Four electrons in a triple well, in one dimension

Four electrons (ħ = m = 1) move in the continuum on the whole line, in the potential v(x) = −5/cosh²(x + 2.5) − 5/cosh²(x) − 5.5/cosh²(x − 2.5). They have the softened Coulomb repulsion w(r) = 1/√(r² + 0.25). E is the lowest singlet, and E′ the lowest triplet.

Bounds, including those on v, orbital energies and Onsager's cost, are rounded outwards (lower ones down, upper ones up). Gaps and the percentage recovered come from the printed numbers.

Cutting the line at ±8 with Neumann conditions can only lower E, and v ≥ −0.001 outside. With one, two, three or four electrons out there, their repulsion dropped and the rest bounded as below, the energy is at least −11.217 − 0.001 = −11.218, −8.070 − 2 × 0.001 = −8.072, −4.328 − 3 × 0.001 = −4.331 or −4 × 0.001 = −0.004. So a lower bound for |x| < 8 holds on the whole line, up to −11.218.

Inside the cuts, orbitals 1 to 4 have energies of at least −4.328, −4.088, −3.835, −2.476. Dropping w gives E ≥ −2 × 4.328 − 2 × 4.088 = −16.832.

Onsager: w is positive definite, so the four electrons with countercharges 1, 1 and 1.3 at −2.5, 0 and 2.5 have energy ≥ 0, self-terms included. In place of their repulsion, v gains w(|x + 2.5|) + w(|x|) + 1.3w(|x − 2.5|), at a cost of ½(4 + 1² + 1² + 1.3²)w(0) + 2.3w(2.5) + 1.3w(5) ≤ 8.851. The new levels inside the cuts give E ≥ −2 × 1.782 − 2 × 1.648 − 8.851 = −15.711, recovering 33% of w's effect (about 3.36).

A preliminary trial state gives E ≤ −13.46. Bazley's inequality w ≥ P[P(w + c)⁻¹P]⁻¹P − c holds for any projection P and shift c > 0. If P keeps the orbital products with energy under the cutoff −13.46 + 6c, all others stay at or above −13.46, and a finite matrix gives the bound. Projected singly, the pairs in the orbitals (1,1,2,2), even or odd under exchange, would trade means for harmonic means:
pair | number | ⟨w⟩ | 1/⟨1/(w + 0.2)⟩ − 0.2
(1,1) even | 1 | 1.185 | 0.917
(1,2) odd | 3 | 0.622 − 0.216 ≈ 0.406 | 0.370
(1,2) even | 1 | 0.622 + 0.216 ≈ 0.838 | 0.562
(2,2) even | 1 | 0.955 | 0.668
First order is about −16.832 + 1.185 + 3 × 0.406 + 0.838 + 0.955 ≈ −12.636. The cutoff −12.26 keeps 65 singlets and gives −13.532. The best trial state's main configurations in the first eight orbitals have these uncertified weights.
orbitals | energy | in that matrix's lowest state | in the best trial state
(1,1,2,3) | −2 × 4.328 − 4.088 − 3.835 = −16.579 | 0.5184 | 0.5202
(1,1,2,2) | −2 × 4.328 − 2 × 4.088 = −16.832 | 0.3825 | 0.3780
(1,1,3,3) | −2 × 4.328 − 2 × 3.835 = −16.326 | 0.0583 | 0.0578
(1,2,3,3) | −4.328 − 4.088 − 2 × 3.835 = −16.086 | 0.0094 | 0.0100
(1,2,2,3) | −4.328 − 2 × 4.088 − 3.835 = −16.339 | 0.0097 | 0.0066
(1,1,3,4) | −2 × 4.328 − 3.835 − 2.476 = −14.967 | 0.0028 | 0.0033
(2,2,3,3) | −2 × 4.088 − 2 × 3.835 = −15.846 | 0.0020 | 0.0024
all others | – | 0.0169 | 0.0217

Rayleigh–Ritz with walls at ±8 gives upper bounds, and gaps are relative to w's effect, 3.36.
c | cutoff | Neumann states | lower | upper | gap | time
0.2 | −12.26 | 65 | −13.532 | −13.458 | 2.2% | 0.18 s
0.5 | −10.46 | 174 | −13.500 | −13.467 | 0.98% | 0.30 s
1 | −7.46 | 695 | −13.483 | −13.471 | 0.36% | 0.97 s
So −13.483 ≤ E ≤ −13.471. The trial state has ⟨Σw⟩ ≈ 3.11 and largest natural occupations 1.988, 1.485, 0.515, 0.008, with 1.06, 1.05 and 1.89 electrons nearest to x = −2.5, 0 and 2.5.

The same method encloses the other states.
state | bound without w (inside the cuts) | main orbitals and weight | lower | upper | minus E
lowest triplet | −16.579 | (1,1,2,3), 96% | −13.438 | −13.425 | [0.033, 0.058]
lowest quintet | −14.727 | (1,2,3,4), 97% | −11.9787 | −11.9754 | [1.4923, 1.5076]
The ratio of the quintet's excitation energy to the triplet's lies in [25.7, 45.7].

Other repulsions give:
w | E | E′ − E
0.1/√(r² + 0.25) | [−16.42809, −16.42732] | [0.17250, 0.17381]
0.25/√(r² + 0.25) | [−15.8879, −15.8849] | [0.1084, 0.1140]
0.5/√(r² + 0.25) | [−15.0612, −15.0544] | [0.0663, 0.0797]
1.5/√(r² + 0.25) | [−11.960, −11.938] | [0.004, 0.058]